Ising network of five spins with a mode that stretches two bonds

With Pauli matrices X, Y, Z, and no cut-off on the quanta, whose energy is the unit,
H = h + a†a + gV(a + a†), g = 0.4,
h = 0.5(X₁ + X₂ + X₃ + X₄ + X₅) + 0.5(Z₁Z₂ + Z₁Z₄ + Z₂Z₃ + Z₂Z₅ + Z₃Z₄ + Z₃Z₅),
V = Z₁Z₄ + Z₂Z₅.
Enclose the lowest energy E.

Bounds are rounded outwards (lower ones down, upper ones up). Gaps come from the printed numbers.

h has the lowest level −3.182. With |A|² = A†A, dropping |a + gV|² leaves h − 0.16V² ≥ −3.565, where
V² = 2 + 2Z₁Z₂Z₄Z₅.
The bound ignores the commutators
C = [h, V] = −i(Y₁Z₄ + Z₁Y₄ + Y₂Z₅ + Z₂Y₅),
D = [V, C] = −2(X₁ + X₂ + X₄ + X₅),
C†C = 4 + 2(X₁X₄ + X₂X₅) + 2(Y₁Y₂Z₄Z₅ + Y₁Z₂Z₄Y₅ + Z₁Y₂Y₄Z₅ + Z₁Z₂Y₄Y₅).

Eigenstates have ⟨[H, Va]⟩ = ⟨(C − V)a − gV²⟩ = 0. Adding cg times this and its adjoint turns the square into |a + g(1 − c)V − gcC|², and leaves h − g²[(1 + c²)V² − c(1 − c)D + c²C†C]. Its lowest level, a lower bound on E for any c, is at least −3.500 at c = 0.1, −3.485 at 0.15, −3.482 at 0.2, −3.491 at 0.25 and −3.512 at 0.3 (near the best of eleven values tried, 20 ms in all). For c = 0.2 the operator is
h − 0.1664V² + 0.0256D − 0.0064C†C = −0.3584 + 0.4488(X₁ + X₂ + X₄ + X₅) + 0.5X₃ + 0.5(Z₁Z₂ + Z₁Z₄ + Z₂Z₃ + Z₂Z₅ + Z₃Z₄ + Z₃Z₅) − 0.0128(X₁X₄ + X₂X₅) − 0.0128(Y₁Y₂Z₄Z₅ + Y₁Z₂Z₄Y₅ + Z₁Y₂Y₄Z₅ + Z₁Z₂Y₄Y₅) − 0.3328Z₁Z₂Z₄Z₅.

The adiabatic bound works with the coordinate q = (a + a†)/2 instead. The zero-point energy of an oscillator of frequency κ gives a†a ≥ (1 − κ²)q² − (1 − κ)/2, and what is left can be minimized at each q. The lowest level of h + 0.8qV is concave in q, so it lies above its chords, and its slope is at most 1.6 in size. At q = −1, −0.8, …, 1 it is at least −3.134, −3.057, −3.022, −3.03, −3.083, −3.182, −3.326, −3.509, −3.725, −3.966, −4.224. With κ = 0.45 the worst piece is −3.002 − 1.205q + 0.7975q² − 0.275, at q ≈ 0.755, so E ≥ −3.733. A finer and wider grid gives −3.730 at κ = 0.45, and a coherent state at q = 0.55 gives E ≤ −3.365.

Ritz gives −3.359 with 1 quantum, −3.412 with 2 and −3.42756 with 4. From below, E ≥ x if every 32×32 pivot Fₙ = h + n − x − (n + 1)g²VFₙ₊₁⁻¹V is positive, where a completed square shows Fₙ ≥ n/2 for large n. With that and Ritz at 16 quanta, E is in [−3.4279320, −3.4279319] (70 ms). Relative to the shift from h's level (≈ 0.246) the gaps are 56% (square), 22% (commutator) and 123% (adiabatic).

uncertified means | h | V² | D | C†C
lowest level at c = 0 | −3.14 | 2.67 | 5.66 | 6.12
at c = 0.2 | −3.11 | 2.78 | 5.26 | 6.08
Ritz state, with ⟨a†a⟩ ≈ 0.28 | −3.06 | 2.80 | 4.95 | 6.50

As g varies, with the lower bounds on the left:
g | square | commutator (c) | adiabatic (κ) | E | coherent state
0.1 | −3.204 | −3.197 (0.2) | −3.270 (0.9) | [−3.194, −3.193] | −3.187
0.2 | −3.270 | −3.245 (0.2) | −3.384 (0.75) | [−3.231, −3.230] | −3.208
0.3 | −3.387 | −3.335 (0.2) | −3.531 (0.6) | [−3.302, −3.301] | −3.256
0.4 | −3.565 | −3.482 (0.2) | −3.730 (0.45) | [−3.428, −3.427] | −3.365
0.6 | −4.154 | −4.033 (0.15) | −4.379 (0.2) | [−3.965, −3.964] | −3.928
0.8 | −5.109 | −5.003 (0.1) | −5.413 (0.1) | [−4.952, −4.951] | −4.937